Contact forces on a line: energy bounds for AAABBB with masses 4 : 3

Particles on a continuous line, at zero total momentum, have H = Σpᵢ²/2mᵢ − Σgᵢⱼ δ(xᵢ − xⱼ), with ħ = 1, masses m_A = 4 and m_B = 3, and couplings g_AA = 1, g_AB = 3 and g_BB = 2. Like particles are bosons. Bound the bottom E of the spectrum of AAABBB, and test its stability.

Bounds given as decimals are rounded outwards (lower ones down, upper ones up), and decimal values of ε down. Percentages come from the printed numbers.

Pairs. If the kinetic energy is shared out as Σaᵢⱼpᵢⱼ², with pᵢⱼ conjugate to xᵢ − xⱼ, each attractive pair contributes at least −g²/4a. With μ the reduced mass, the naive a = 1/(10μ) drops the pairs' overall motion, and Hall and Post's a = (mᵢ + mⱼ)/(2μΣm) does not. Their optimized version also mixes spectators' momenta into each pᵢⱼ (particles are numbered alphabetically). Percentages are gaps to the best upper bound, relative to its size.
The attractive pairs AA, AB and BB get a = (1/20, 7/120, 1/15) and E ≥ 3 × (−5) + 9 × (−270/7) + 3 × (−15) = −2850/7 (132%), or a = (2/21, 7/72, 2/21) and E ≥ 3 × (−21/8) + 9 × (−162/7) + 3 × (−21/2) = −13869/56 (41%). With p₁₂ = (p₁ − p₂)/2, p₁₄ = (p₁ − p₄)/2 − (1/80)(p₂ + p₃) + (3/80)(p₅ + p₆) and p₄₅ = (p₄ − p₅)/2, the shares can be a = (0.04056, 0.1200, 0.08351), rounded down, and E ≥ −223.2 (27%).

Orderings. Cut space into the orderings of the particles, and split each contact's g into shares y and y′ for the two orderings that meet there. In one ordering, give the particles numbers u that step up by y from left to right. Completing the squares |∂ᵢΨ + 2mᵢuᵢΨ|², with Σmu shifted to 0, absorbs those shares and leaves the energy ε = −2[Σmu² − (Σmu)²/Σm], so E ≥ min ε. One choice is y = g/2. Another is Barta's, 2mᵢuᵢ = −∂ᵢ ln ψ for ψ = exp(−Σκᵢⱼ|xᵢ − xⱼ|) with κ = μg, and then ε is ψ's local energy. Mirror images are counted together.
Here κ = 2 (AA), 36/7 (AB) and 3 (BB).
ordering | ε for y = g/2 | 2mu from ψ | its ε
AAABBB | −760/7 | −136/7, −108/7, −80/7, 66/7, 108/7, 150/7 | −1570/7
AABABB | −4240/21 | −136/7, −108/7, −6/7, −8/7, 108/7, 150/7 | −1354/7
AABBAB | −4000/21 | −136/7, −108/7, −6/7, 36/7, 64/7, 150/7 | −8254/49
AABBBA | −1192/7 | −136/7, −108/7, −6/7, 36/7, 78/7, 136/7 | −7318/49
ABAABB | −3475/21 | −136/7, −78/7, −36/7, −8/7, 108/7, 150/7 | −9190/49
ABABAB | −1926/7 | −136/7, −78/7, −36/7, 36/7, 64/7, 150/7 | −1138/7
ABABBA | −5290/21 | −136/7, −78/7, −36/7, 36/7, 78/7, 136/7 | −7030/49
ABBAAB | −3505/21 | −136/7, −78/7, −36/7, 36/7, 64/7, 150/7 | −1138/7
BAAABB | −688/7 | −150/7, −64/7, −36/7, −8/7, 108/7, 150/7 | −10126/49
BAABAB | −3925/21 | −150/7, −64/7, −36/7, 36/7, 64/7, 150/7 | −8902/49
Halving is limited by ABABAB, where u = (0, 3/2, 3, 9/2, 6, 15/2) and E ≥ −2[1665/4 − (153/2)²/21] = −1926/7 (57%). Barta's choice is limited by AAABBB, and gives E ≥ −1570/7 (28%).

Best shares. Maximizing min ε, with y + y′ ≥ g at each contact, is a convex problem, whose solution is rounded here. The last column compares its multipliers with the orderings' probabilities in the best one-term trial state, each rounded so that they add up to 1.
ordering | y | ε | probability
AAABBB | 0.5, 0.5, 2.443, 1, 1 | −176.0 | 0.085 / 0.074
AABABB | 0.5, 1.558, 0.557, 2.126, 1 | −175.9 | 0.096 / 0.091
AABBAB | 0.5, 1.694, 1, 0.874, 1.867 | −176.0 | 0.099 / 0.100
AABBBA | 0.5, 1.822, 1, 1, 1.133 | −175.9 | 0.088 / 0.100
ABAABB | 0.742, 1.442, 0.5, 2.254, 1 | −175.9 | 0.103 / 0.100
ABABAB | 0.83, 1.306, 1.33, 0.746, 1.957 | −175.9 | 0.107 / 0.109
ABABBA | 0.926, 1.178, 1.5, 1, 1.043 | −176.0 | 0.097 / 0.109
ABBAAB | 0.949, 1, 1.67, 0.5, 2.074 | −176.0 | 0.105 / 0.109
BAAABB | 2.258, 0.5, 0.5, 2.379, 1 | −176.0 | 0.107 / 0.099
BAABAB | 2.17, 0.5, 1.5, 0.621, 2.051 | −175.9 | 0.113 / 0.109
So E ≥ −176.0, and with six decimals in y, E ≥ −175.90 (0.38%, 0.1 s).

Upper bounds. The state exp(−Σ c × gap between neighbours) is continuous if each rate c depends only on the two groups that the gap separates, and an ordering then has weight Π1/c, as does its mirror image.
Barta's ψ has c = 136/7 (A|AABBB), 150/7 (B|AAABB), 244/7 (AA|ABBB), 214/7 (AB|AABB), 258/7 (BB|AAAB), 324/7 (AAA|BBB) and 250/7 (AAB|ABB), and the weighted mean of its ε gives E ≤ −173.9. Rates (21, 21, 35, 32, 35, 44, 36) give −174.83, and a sum of six such terms gives −175.24 (5.2 s).

Result. The same method bounds the fragments, whose energies are the break-up thresholds. For the whole cluster, −175.90 ≤ E ≤ −175.24. The thresholds obey E(AABBB) ≥ −106.32, E(AAABB) ≥ −95.91, E(AABB) + E(AB) ≥ −62.51 and E(ABBB) + E(AA) ≥ −52.63, and the rest are no lower than the last, so AAABBB is stable by at least 68.